Local energies for the transverse-field Ising model on a graph of six sites and nine bonds

The bonds ⟨ij⟩ are 1–2, 1–3, 1–4, 2–3, 2–4, 3–4, 4–5, 4–6, 5–6. With Pauli matrices, H = Σ J ZᵢZⱼ − Σ h Xᵢ. Enclose the lowest eigenvalue E₀ for
  (a) J = −2 on 1–2, 1–3, 2–3, −3 on 1–4, 2–4, 3–4 and 1 elsewhere; h = 1 on site 4, 2 on sites 5, 6 and 4 elsewhere
  (b) J = −1; h = 2

Bounds are rounded outwards (lower ones down, upper ones up). Percentages come from the rounded numbers as printed.

(a) No off-diagonal element is positive, so by Perron–Frobenius some ground state is nonnegative and has every symmetry. Up to the site permutations (1 2 3), (1 2) and (5 6), and flipping all spins, the amplitudes (with their weights) are ψ₁ on ↑↑↑↑↑↑ (2), ψ₂ on ↓↑↑↑↑↑ (6), ψ₃ on ↑↑↑↓↑↑ (2), ψ₄ on ↑↑↑↑↓↑ (4), ψ₅ on ↓↓↑↑↑↑ (6), ψ₆ on ↓↑↑↓↑↑ (6), ψ₇ on ↓↑↑↑↓↑ (12), ψ₈ on ↑↑↑↓↓↑ (4), ψ₉ on ↑↑↑↑↓↓ (2), ψ₁₀ on ↓↓↓↑↑↑ (2), ψ₁₁ on ↓↓↑↓↑↑ (6), ψ₁₂ on ↓↓↑↑↓↑ (12). The weight w counts the configurations that share an amplitude. H is symmetric for the squared norm Σ wψ², and ⟨H⟩ = Σ wψ(Hψ)/Σ wψ². On the amplitudes, H acts as
  (Hψ)₁ = −12ψ₁ − 12ψ₂ − ψ₃ − 4ψ₄
  (Hψ)₂ = −4ψ₁ + 2ψ₂ − 8ψ₅ − ψ₆ − 4ψ₇
  (Hψ)₃ = −ψ₁ + 2ψ₃ − 12ψ₆ − 4ψ₈
  (Hψ)₄ = −2ψ₁ − 16ψ₄ − 12ψ₇ − ψ₈ − 2ψ₉
  (Hψ)₅ = −8ψ₂ + 8ψ₅ − 4ψ₁₀ − ψ₁₁ − 4ψ₁₂
  (Hψ)₆ = −ψ₂ − 4ψ₃ + 4ψ₆ − 8ψ₁₁ − 4ψ₁₂
  (Hψ)₇ = −2ψ₂ − 4ψ₄ − 2ψ₇ − 2ψ₁₁ − 9ψ₁₂
  (Hψ)₈ = −2ψ₃ − ψ₄ + 2ψ₈ − 2ψ₁₀ − 12ψ₁₂
  (Hψ)₉ = −4ψ₄ − 16ψ₉ − ψ₁₀ − 12ψ₁₁
  (Hψ)₁₀ = −12ψ₅ − 4ψ₈ − ψ₉ + 6ψ₁₀
  (Hψ)₁₁ = −ψ₅ − 8ψ₆ − 4ψ₇ − 4ψ₉ − 2ψ₁₁
  (Hψ)₁₂ = −2ψ₅ − 2ψ₆ − 9ψ₇ − 4ψ₈ + 4ψ₁₂
The row sums are −29, −15, −15, −33, −9, −13, −19, −15, −33, −11, −19, −13, so E₀ ≥ −33 (Gershgorin).

For any positive ψ, the lowest level is a weighted average of the entry-by-entry ratios Hψ/ψ, as the overlap of ψ with that nonnegative ground state shows. So the least ratio is a lower bound (Barta), while ⟨H⟩ is an upper bound. ψ = (5, 2, 1, 6, 1, 1, 2, 1, 6, 1, 2, 1) gives Hψ = (−109, −33, −19, −143, −18, −22, −45, −20, −145, −16, −45, −22), with ratios of about −21.8, −16.5, −19, −23.83, −18, −22, −22.5, −20, −24.17, −16, −22.5, −22. The least gives E₀ ≥ −145/6 ≥ −24.1667, and ⟨H⟩ = (−1090 − 396 − 38 − 3432 − 108 − 132 − 1080 − 80 − 1740 − 32 − 540 − 264)/(50 + 24 + 2 + 144 + 6 + 6 + 48 + 4 + 72 + 2 + 24 + 12) = −4466/197 ≤ −22.6700.

ψ = (8, 3, 3, 13, 2, 3, 4, 2, 16, 2, 5, 2) gives Hψ = (−187, −61, −46, −306, −29, −51, −94, −43, −370, −36, −116, −46), with ratios of about −23.375, −20.33, −15.33, −23.54, −14.5, −17, −23.5, −21.5, −23.125, −18, −23.2, −23. The least gives E₀ ≥ −306/13 ≥ −23.5385, and ⟨H⟩ = (−2992 − 1098 − 276 − 15912 − 348 − 918 − 4512 − 344 − 11840 − 144 − 3480 − 1104)/(128 + 54 + 18 + 676 + 24 + 54 + 192 + 16 + 512 + 8 + 150 + 48) = −5371/235 ≤ −22.8553.

Hence −23.5385 ≤ E₀ ≤ −22.8553, a gap of 10% of the trial energy's depth below the best unsymmetrized configuration (at −16). Numerically (uncertified) E₀ ≈ −23.0396, so the lower bound has 73% of the slack.

(b) Now
  (Hψ)₁ = −9ψ₁ − 6ψ₂ − 2ψ₃ − 4ψ₄
  (Hψ)₂ = −2ψ₁ − 3ψ₂ − 4ψ₅ − 2ψ₆ − 4ψ₇
  (Hψ)₃ = −2ψ₁ + ψ₃ − 6ψ₆ − 4ψ₈
  (Hψ)₄ = −2ψ₁ − 5ψ₄ − 6ψ₇ − 2ψ₈ − 2ψ₉
  (Hψ)₅ = −4ψ₂ − ψ₅ − 2ψ₁₀ − 2ψ₁₁ − 4ψ₁₂
  (Hψ)₆ = −2ψ₂ − 2ψ₃ + 3ψ₆ − 4ψ₁₁ − 4ψ₁₂
  (Hψ)₇ = −2ψ₂ − 2ψ₄ + ψ₇ − 2ψ₁₁ − 6ψ₁₂
  (Hψ)₈ = −2ψ₃ − 2ψ₄ + ψ₈ − 2ψ₁₀ − 6ψ₁₂
  (Hψ)₉ = −4ψ₄ − 5ψ₉ − 2ψ₁₀ − 6ψ₁₁
  (Hψ)₁₀ = −6ψ₅ − 4ψ₈ − 2ψ₉ − 3ψ₁₀
  (Hψ)₁₁ = −2ψ₅ − 4ψ₆ − 4ψ₇ − 2ψ₉ + ψ₁₁
  (Hψ)₁₂ = −2ψ₅ − 2ψ₆ − 6ψ₇ − 2ψ₈ + 3ψ₁₂
The row sums are −21, −15, −11, −17, −13, −9, −11, −11, −17, −15, −11, −9, so E₀ ≥ −21.

ψ = (6, 3, 2, 4, 3, 2, 2, 2, 4, 3, 2, 2) gives Hψ = (−92, −45, −30, −56, −33, −20, −28, −28, −54, −43, −28, −20), with ratios of about −15.33, −15, −15, −14, −11, −10, −14, −14, −13.5, −14.33, −14, −10. The least gives E₀ ≥ −46/3 ≥ −15.3334, and ⟨H⟩ = (−1104 − 810 − 120 − 896 − 594 − 240 − 672 − 224 − 432 − 258 − 336 − 480)/(72 + 54 + 8 + 64 + 54 + 24 + 48 + 16 + 32 + 18 + 24 + 48) = −3083/231 ≤ −13.3463.

ψ = (17, 7, 5, 9, 5, 4, 4, 4, 8, 6, 4, 3) gives Hψ = (−241, −99, −69, −127, −65, −40, −54, −54, −112, −80, −54, −41), with ratios of about −14.18, −14.14, −13.8, −14.11, −13, −10, −13.5, −13.5, −14, −13.33, −13.5, −13.67. The least gives E₀ ≥ −241/17 ≥ −14.1765, and ⟨H⟩ = (−8194 − 4158 − 690 − 4572 − 1950 − 960 − 2592 − 864 − 1792 − 960 − 1296 − 1476)/(578 + 294 + 50 + 324 + 150 + 96 + 192 + 64 + 128 + 72 + 96 + 108) = −3688/269 ≤ −13.7100.

Hence −14.1765 ≤ E₀ ≤ −13.7100, a gap of 9.9% of the trial energy's depth below the best unsymmetrized configuration (at −9). Numerically E₀ ≈ −13.7844, so the lower bound has 84% of the slack.